The saturation field of the Hubbard model on the simple cubic lattice

Spin-½ electrons move on an infinite three-dimensional lattice. The bond vectors, in the lattice basis, are (1,0,0), (0,1,0), (0,0,1). Each site has six bonds.

  H = −Σ_bonds t T_ij + Σ_sites U d_i,

with T_ij = Σ_σ (c†_iσ c_jσ + h.c.), n_i = n_i↑ + n_i↓ and d_i = n_i↑ n_i↓. Here t = 1 and U = 8. There is n = 1 electron per site. A field adds −ω times the total Sᶻ. What is the least ω = ω_c at which the state with all spins up is a ground state?

Bounds are rounded outwards (lower ones down, upper ones up), and Lanczos's values of Δ up; a tiny safety margin can shift even round values. Percentages come from the printed bounds.

A lower bound on ω_c. The polarized state cannot hop, and is an eigenstate of H with energy 0 per site. If one flipped spin changes H by Δ, a dilute gas of them wins for ω < −Δ. Apply S⁻_i, summed over the cells R with phase exp(ik·R) at k = (π, π, π). Lanczos's recursion from this state has the diagonal elements 0, 8, 8, 8, 8 and squared couplings 24, 36, 340/9, 308/9. Two vectors give Δ = 4 − √(16 + 24) ≤ −2.3245, and further ones −3.0699, −3.4294 and −3.6111.
A larger basis has every configuration, up to translation, that H reaches in a few steps from a flip within one site. With 129 of them, the lowest Δ is about 0.000 at k = (0, 0, 0), −0.485 at (0, 0, π/2), −0.944 at (0, 0, π), −1.536 at (0, π, π/2), −2.087 at (0, π, π), −2.630 at (2π/3, 2π/3, 2π/3) and −3.625 at (π, π, π). At k = (π, π, π) the proved bounds are:
steps | configurations | ω_c is at least
1 | 7 | 2.3245
2 | 25 | 3.0699
3 | 63 | 3.4322
4 | 129 | 3.6251
6 | 377 | 3.8073
8 | 833 | 3.8858
The flip can also fall apart. A hole at k = (π, π, π) changes H by at most −6.0000, and a distant down electron at k = (0, 0, 0) by at most 2.0000, so ω_c ≥ 4, which is better.

An upper bound. Spread the terms of one cell of H − ωSᶻ − μ Σ n_i over equivalent places in a cluster operator h. The whole is then a positive sum of symmetric copies of h, so if all spins up is lowest in each, it is an exact ground state. The table has the least ω for which this was proved, with each type of term's total shared equally and with the shares optimized. Sites are named by position, so 100 is the site at (1,0,0).
row | sites | bonds | equal weights | optimized | excess over 4 | seconds
(a) | 000 001 | 1 | 8.650 | 8.650 | 116% | <0.1
(b) | 000 001 010 | 2 | 8.589 | 7.545 | 89% | <0.1
(c) | 000 001 010 011 | 4 | 7.031 | 7.031 | 76% | <0.1
(d) | 000 001 010 100 | 3 | 9.361 | 6.929 | 73% | 0.1
(e) | 000 001 010 011 100 | 5 | 7.654 | 6.605 | 65% | 0.3
(f) | 001 010 011 012 021 | 4 | 10.286 | 6.521 | 63% | 0.2
(g) | 000 001 010 011 100 101 | 7 | 6.963 | 6.348 | 59% | 0.7
(h) | 001 010 011 012 021 111 | 5 | 11.235 | 6.226 | 56% | 0.7
(i) | 000 001 010 011 100 101 110 | 9 | 6.641 | 6.163 | 54% | 2
(j) | 011 101 110 111 112 121 211 | 6 | 12.169 | 6.001 | 50% | 2

Row (a), with sites numbered from 1 as listed, has bonds 12. At ω = 8.65 and μ = 1.679, take
  h = −3 T_12 + 8(d_1 + d_2)/2 − 1.679(n_1 + n_2)/2 − 8.65(Sᶻ_1 + Sᶻ_2)/2.
All spins up has −6.004. With Sᶻ lower by ½, 1, 3/2, … the lowest levels exceed that by about 0.002, 0.0004, 4.33, 8.65. So ω_c ≤ 8.65.

Row (b) has bonds 12 13. At ω = 7.55 and μ = 3.333, take
  h = −3(T_12 + T_13)/2 + 5.772 d_1 + 2.228(d_2 + d_3)/2 − 2.664 n_1 − 0.669(n_2 + n_3)/2 − 3.774 Sᶻ_1 − 3.776(Sᶻ_2 + Sᶻ_3)/2.
All spins up has −7.108. The levels exceed that by about 0.24, 0.002, 0.96, 1.73, 5.40, 7.55. So ω_c ≤ 7.55. The table's 7.545 has a separate certificate, not shown, with less rounded coefficients.

Row (g) has bonds 12 13 15 24 26 34 56. At ω = 6.35 and μ = 3.333, take
  h = −0.943 T_12 − 1.839(T_13 + T_15 + T_24 + T_26)/4 − 0.218(T_34 + T_56)/2 + 5.889(d_1 + d_2)/2 + 2.111(d_3 + d_4 + d_5 + d_6)/4 − 2.722(n_1 + n_2)/2 − 0.611(n_3 + n_4 + n_5 + n_6)/4 − 3.955(Sᶻ_1 + Sᶻ_2)/2 − 2.395(Sᶻ_3 + Sᶻ_4 + Sᶻ_5 + Sᶻ_6)/4.
All spins up has −6.508. The levels exceed that by about 0.03, 0.0004, 0.24, 0.44, 0.73, 0.94, 1.27, 1.57, 2.58, 3.11, 5.27, 6.35. So ω_c ≤ 6.35. The table's 6.348 has a separate certificate.

Row (h) has bonds 13 23 34 35 36. At ω = 6.23 and μ = 4.819, take
  h = −3(T_13 + T_23 + T_34 + T_35 + T_36)/5 + 2.887(d_1 + d_2 + d_4 + d_5 + d_6)/5 + 5.113 d_3 − 2.126(n_1 + n_2 + n_4 + n_5 + n_6)/5 − 2.693 n_3 − 3.116(Sᶻ_1 + Sᶻ_2 + Sᶻ_4 + Sᶻ_5 + Sᶻ_6)/5 − 3.114 Sᶻ_3.
All spins up has −7.934. The levels exceed that by about 0.01, 0.0007, 0.33, 0.54, 0.88, 1.09, 1.46, 1.65, 2.05, 2.23, 5.15, 6.23. So ω_c ≤ 6.23. The table's 6.226 has a separate certificate.

Row (j) is best, and equal weights reach only 6.641. Result: 4 ≤ ω_c ≤ 6.001. So no larger complex can lie more than 2.001 per flip below the best of the trial states. The upper bound comes from row (j), by a separate certificate that is not shown.